Strictly correlated electrons in Cu⁸⁺ 1s² (2s,2p)⁸ (3s,3p)⁸ 3d³

In the continuum and atomic units, Cu⁸⁺ is given a spherical model density ρ by Slater's rules, with ζ rounded to two decimals. Each shell's radial distribution is ∝ r²ⁿ exp(−2ζr): 1s² has n = 1, ζ = 29 − 0.3 = 28.7; (2s,2p)⁸ has n = 2, ζ = (29 − 7·0.35 − 2·0.85)/2 → 12.43; (3s,3p)⁸ has n = 3, ζ = (29 − 7·0.35 − 8·0.85 − 2)/3 → 5.92; 3d³ has n = 3, ζ = (29 − 2·0.35 − 18)/3 → 3.43. Pairs at distance d repel with w = 1/d. V is the least mean repulsion of any plan, a joint distribution of the 21 positions with density ρ.

Bounds on V and on integrals are rounded outwards (lower ones down, upper ones up), and percentages come from the printed numbers unless stated otherwise. The tangent's constant term is rounded down.

Per electron, the shells have
shell | ⟨1/r⟩ | ⟨r⟩ | ⟨r²⟩ | mean 1/d with itself and later shells
1s | 28.7 | 0.0523 | 0.00364 | 17.94, 6.091, 1.973, 1.143
2sp | 6.21 | 0.201 | 0.0485 | 4.516, 1.944, 1.141
3sp | 1.97 | 0.591 | 0.399 | 1.528, 1.066
3d | 1.14 | 1.02 | 1.19 | 0.8854
The Hartree energy is U = ½∬ρρ/d ≈ 2·17.94 + 16·6.091 + 16·1.973 + 6·1.143 + 32·4.516 + 64·1.944 + 24·1.141 + 32·1.528 + 24·1.066 + 4.5·0.8854 ≈ 546.5. The unrounded terms give 546.518, which is used below.

A first bound uses only ∫r²ρ ≈ 2·0.00364 + 8·0.0485 + 8·0.399 + 3·1.19 ≈ 7.16. As Σ_{i<j} d² = 21Σ|r_i|² − |Σr_i|², the mean d² of the 210 pairs is at most about (1/10)·7.16 = 0.716, and since w is falling and convex in d², V is at least 210 times w at that d²: V ≥ 248.

For a closed-form bound, project each position stereographically to a unit vector X in four dimensions, with r = 0.21 on the equator. Then 1/d = cc′/|X − X′| for c² = 0.42/(0.0441 + r²). By its tangent in |X − X′|² near 1.45², 1/|X − X′| is at least 0.7064 + 0.328 X·X′. The pair sums are squares of Σc and ΣcX less self-terms, and a mean square is at least the squared mean. With ∫ρc ≥ 35.32, ∫ρc² ≤ 73.48 and |∫ρcX| ≥ 1.00, this gives V ≥ ½[0.7064(35.32² − 73.48) + 0.328(1.00² − 73.48)] ≥ 402.

Upper bounds. The mean number N(r) within r is 1, 2, … at r = 0.0450, 0.0771, 0.109, 0.136, 0.161, 0.186, 0.213, 0.243, 0.279, 0.324, 0.376, 0.433, 0.490, 0.547, 0.607, 0.672, 0.747, 0.840, 0.969, 1.19. Cut ρ into 2100 thin shells of equal weight, deal them into 100 equally likely configurations, optimize each one's angles and rotate it at random. Placing electrons at N(r) = t, 1 + t, 2 + t, … for 0 < t < 1 gives V ≤ 443.81, the zigzag t, 2 − t, 2 + t, 4 − t, 4 + t, … gives 442.51, and annealing the deal gives 442.38 (15 s).

Lower bounds. Suppose w ≥ g = u(r) + u(r′) + Σ_{l≤L} K_l(r, r′) P_l(cos θ) at all radii and mutual angles θ, where each kernel K_l is positive semidefinite. Summed over all pairs and self-pairs, its term is a sum of squared multipole moments, which average at least those of ρ (zero for l > 0). So V ≥ 20∫ρu + ½∬ρρK₀ − ½Σ∫ρK_l(r, r). A semidefinite program finds g in 22 radial splines, and interval arithmetic checks it everywhere, lowering it slightly where needed. Gaps to the best plan are relative to U − V ≈ 104:
L | unknowns | V ≥ | gap | time | g at r = r′ = 0.35
0 | 253 | 347.06 | 92% | 10 s | 1.43
1 | 506 | 426.56 | 15% | 13 s | 2.00 + 0.81 cos θ
2 | 759 | 438.47 | 3.8% | 14 s | 2.18 + 1.09 cos θ + 0.34 P₂
3 | 1012 | 441.78 | 0.58% | 17 s | 2.28 + 1.26 cos θ + 0.53 P₂ + 0.14 P₃
4 | 1265 | 441.98 | 0.38% | 21 s | 2.31 + 1.33 cos θ + 0.62 P₂ + 0.21 P₃ + 0.04 P₄
6 | 1771 | 441.99 | 0.38% | 33 s | 2.31 + 1.33 cos θ + 0.62 P₂ + 0.21 P₃ + 0.04 P₄
Terms of g under 0.005 in size are left out.

So 441.99 ≤ V ≤ 442.38, and rounding outwards, −104.53 ≤ V − U ≤ −104.13. What follows is uncertified. In the best plan, multipole fluctuations account for 3% of the unrounded gap (l = 1), 7% (l = 2), 7% (l = 3) and 6% (l = 4). The rest is any other l, w − g on the plan's pairs, and discretization. The point-charge-plus-continuum model of V − U, −1.451∫ρ^(4/3) + 0.005317∫|∇ρ|²/ρ^(4/3) ≈ −109.15 + 5.06 = −104.09, misses that bracket by at most 0.1% of U − V.

The bound's derivative approximates the Kantorovich potential v = δV/δρ; a trap −v would balance the repulsion. The last three columns are averages over the best plan, for an electron at r and for the count within r:
r | N(r) | ρ | v − v(1.7) | r² × outward force | distance to nearest neighbour | count's variance
0.019 | 0.20 | 5114 | 77.5 | 0.04 | 0.094 | 0.2
0.033 | 0.60 | 2385 | 75.4 | 0.19 | 0.085 | 0.2
0.1 | 2.71 | 259 | 61.2 | 2.01 | 0.11 | 0.3
0.16 | 4.95 | 125 | 50.6 | 3.90 | 0.15 | 0.4
0.22 | 7.24 | 57 | 42.5 | 5.80 | 0.19 | 0.2
0.3 | 9.49 | 20 | 34.3 | 7.89 | 0.25 | 0.6
0.41 | 11.60 | 8.3 | 26.3 | 10.21 | 0.33 | 0.7
0.54 | 13.88 | 4.7 | 19.7 | 12.32 | 0.43 | 0.7
0.67 | 15.97 | 2.6 | 15.0 | 14.16 | 0.51 | 0.7
0.86 | 18.18 | 0.95 | 10.0 | 15.87 | 0.67 | 0.6
1.3 | 20.31 | 0.11 | 3.36 | 18.12 | 1.0 | 0.2
1.7 | 20.83 | 0.017 | 0 | 19.04 | 1.2 | 0.1

How closely the rounded series for g follow w at r = r′ = 0.35:
θ | w | L = 1 | L = 2 | L = 4 | L = 6
15° | 10.94 | 2.78 | 3.54 | 4.35 | 4.35
30° | 5.52 | 2.70 | 3.34 | 3.92 | 3.92
45° | 3.73 | 2.57 | 3.04 | 3.35 | 3.35
60° | 2.86 | 2.41 | 2.68 | 2.79 | 2.79
75° | 2.35 | 2.21 | 2.33 | 2.34 | 2.34
90° | 2.02 | 2.00 | 2.01 | 2.02 | 2.02
105° | 1.80 | 1.79 | 1.76 | 1.80 | 1.80
120° | 1.65 | 1.60 | 1.59 | 1.65 | 1.65
150° | 1.48 | 1.30 | 1.45 | 1.48 | 1.48
180° | 1.43 | 1.19 | 1.43 | 1.43 | 1.43

Each program's dual is a relaxed pair distribution. In any plan 21 + 2⟨Σ_{i<j} P_l(cos θ)⟩ is a mean square, but these distributions need to keep it nonnegative only for l ≤ L:
l | L = 1 | L = 2 | L = 4 | L = 6 | plan
1 | 0.4 | 0.1 | 0.3 | 0.3 | 0.3
2 | −179 | 2.8 | 1.1 | 1.2 | 1.7
3 | 48 | −156 | 4 | 3 | 3
4 | 161 | 154 | 18 | 18 | 20
5 | −11 | −4 | 27 | 21 | 27
6 | −81 | 118 | 50 | 51 | 32